Two qubits with XY exchange, and two modes with anisotropic and transverse coupling

With Pauli matrices X, Y, Z and untruncated oscillators a and b, in units of a's quantum,
H = 1.5Z₁ + 3Z₂ − 0.25(X₁X₂ + Y₁Y₂) + a†a + b†b + [(0.4(X₁ − X₂) + 0.2i(Y₁ − Y₂))a† + h.c.] + 0.3X₁(b + b†).
Bound the ground energy E from below, by sums of squares and by constraints on the ground state's moments.

Bounds are rounded outwards (lower ones down, upper ones up). Gaps and percentages come from the printed numbers, unless stated otherwise.

H is real and commutes with Z₁Z₂(−1)^(a†a + b†b). A Ritz state with up to 6 quanta gives E ≤ −4.65571768, which is S ≈ 0.156 below the uncoupled level at −4.500. Dropping the squares A†A with A = 0.4(X₁ − X₂) + 0.2i(Y₁ − Y₂) + a and A†A with A = 0.3X₁ + b leaves −0.49 + 1.66Z₁ + 3.16Z₂ + 0.07X₁X₂ − 0.17Y₁Y₂, so E ≥ −5.3160, a gap of 4.2 S.

Any other squares A†A may be dropped too, if what remains acts on the qubits alone. Letting A combine a, a†, b, b† and qubit operators of the same symmetry gives −4.6603, closing 99% of that gap. Further terms in A, the best pair first, with the runners-up in brackets:
Z₁a and Z₁a†: −4.65649, 99.9% closed (in their place, the pair with Z₁Z₂a would reach about −4.65672 and that with X₁X₂a −4.65780).

Pruned and rounded, such a certificate is H = R + Σ Qᵢⱼvᵢ†vⱼ, with Q positive semidefinite and given by its lower triangle:
v = (X₁, iY₁, X₂, iY₂, a, a†, b, b†),
Q = [0.796; −0.75, 0.734; −0.125, 0.12, 1.512; 0.12, −0.125, −1.5, 1.496; 0.168, −0.032, −0.136, 0.066, 0.89; 0.232, −0.232, −0.264, 0.266, 0, 0.11; 0.19, −0.112, 0.003, 0.005, −0.034, 0.014, 0.981; 0.11, −0.112, −0.003, 0.005, −0.014, 0.034, 0, 0.019].
Expanding reproduces H's terms with oscillators, for example:
X₁a: 0.168 + 0.232 = 0.4
iY₁a: 0.032 − 0.232 = −0.2
X₂a: −0.136 − 0.264 = −0.4
iY₂a: −0.066 + 0.266 = 0.2
X₁b: 0.19 + 0.11 = 0.3
a†a: 0.89 + 0.11 = 1
b†b: 0.981 + 0.019 = 1
iY₁b: 0.112 − 0.112 = 0
X₂b: 0.003 − 0.003 = 0
iY₂b: −0.005 + 0.005 = 0
What remains is R = −4.667, so E ≥ −4.667. This short version closes 98% of the first gap.

Allowing every A that is linear in the oscillators is the same as minimizing ⟨H⟩ over moments of degree 2 with all ⟨A†A⟩ ≥ 0, and gives −4.6557255. An eigenstate also has ⟨[H, O]⟩ = 0, which that optimum violates. Of the most violated cases, these four gain most, with shares from unrounded bounds:
[H, X₂b] = −0.3X₁X₂ − X₂b + 6iY₂b + 0.5iY₁Z₂b + 0.4(Z₂ab − Z₂a†b) has the mean 2.7e-4. Imposed alone, it closes under 1% of what is left.
[H, Z₁X₂b] = −0.3iY₁X₂ + 0.5iY₁b − Z₁X₂b + 6iZ₁Y₂b + 0.4(X₁X₂ab − X₁X₂a†b + Z₁Z₂ab − Z₁Z₂a†b) − 0.8i(Y₁X₂ab + Y₁X₂a†b) − 0.6i(Y₁X₂b² + Y₁X₂b†b) has the mean 2.5e-4. Imposed alone, it closes under 1% of what is left.
[H, iZ₁Y₂b] = 0.3Y₁Y₂ + 0.5X₁b + 6Z₁X₂b − iZ₁Y₂b + 0.4i(X₁Y₂ab − X₁Y₂a†b) + 0.8(Y₁Y₂ab + Y₁Y₂a†b + Z₁Z₂ab + Z₁Z₂a†b) + 0.6(Y₁Y₂b² + Y₁Y₂b†b) has the mean −2.6e-4. Imposed alone, it closes under 1% of what is left.
[H, iY₂b] = −0.3iX₁Y₂ + 6X₂b − iY₂b + 0.5X₁Z₂b + 0.8(Z₂ab + Z₂a†b) has the mean −2.5e-4. Imposed alone, it closes under 1% of what is left.
A ground state has ⟨O†[H, O]⟩ ≥ 0 as well, since O cannot lower its energy. The cases that limit the fourth moments are
O = a²: ⟨0.8(X₁a†²a − X₂a†²a) + 0.4i(Y₁a†²a − Y₂a†²a) + 2a†²a²⟩ ≤ 0.
O = ab: ⟨0.3X₁a†b†a + 0.4(X₁a†b†b − X₂a†b†b) + 0.2i(Y₁a†b†b − Y₂a†b†b) + 2a†b†ab⟩ ≤ 0.
O = b²: ⟨0.6X₁b†²b + 2b†²b²⟩ ≤ 0.

In the table O runs over the products whose commutator fits the degree, and ⟨Oᵢ†[H, Oⱼ]⟩ is a positive matrix. A row keeps the bound from a subset of its constraints if that came out higher.
constraints | moments | lower bound | gap/S | time
degree 2: squares | 65 | −4.6557255 | 5.0e-5 | 20 ms
and [H, O] | 65 | −4.6557213 | 2.3e-5 | 20 ms
and O†[H, O] | 65 | −4.6557213 | 2.3e-5 | 50 ms
degree 4: squares alone | 291 | −4.6557255 | 5.0e-5 | 0.2 s
and O†[H, O] for O = a², ab, b² | 291 | −4.65571775 | 4.5e-7 | 0.2 s
and [H, O] | 291 | −4.65571772 | 2.6e-7 | 0.3 s
and O†[H, O] | 291 | −4.65571772* | 2.6e-7 | 0.7 s
*Proved, but the solver was too inaccurate to tell whether these constraints give more.
Squares of degree 4 alone gain nothing, as their quartic terms cannot cancel. The solver's residuals are bounded with the ground state's ‖aᵏψ‖ ≤ 1.2ᵏ and ‖bᵏψ‖ ≤ 0.3ᵏ, which follow from taking those powers for O. Maximizing ⟨H⟩ under the last row's constraints gives E ≤ −4.6557175 with no trial state.

With ⟨H⟩ held below the Ritz bound, the sixth row encloses these moments of the equal mixture of ground states:
moment | first row's optimum (uncertified) | proved
⟨Z₁⟩ | −0.948 | [−0.9480, −0.9479]
⟨Z₂⟩ | −0.988 | [−0.9876, −0.9875]
⟨X₁X₂⟩ | −0.032 | [−0.0318, −0.0317]
⟨Y₁Y₂⟩ | −0.010 | [−0.0105, −0.0104]
⟨X₁a⟩ | −0.151 | [−0.1510, −0.1509]
⟨iY₁a⟩ | 0.131 | [0.1312, 0.1313]
⟨X₂a⟩ | 0.084 | [0.0838, 0.0839]
⟨iY₂a⟩ | −0.075 | [−0.0748, −0.0747]
⟨X₁b⟩ | −0.081 | [−0.0813, −0.0812]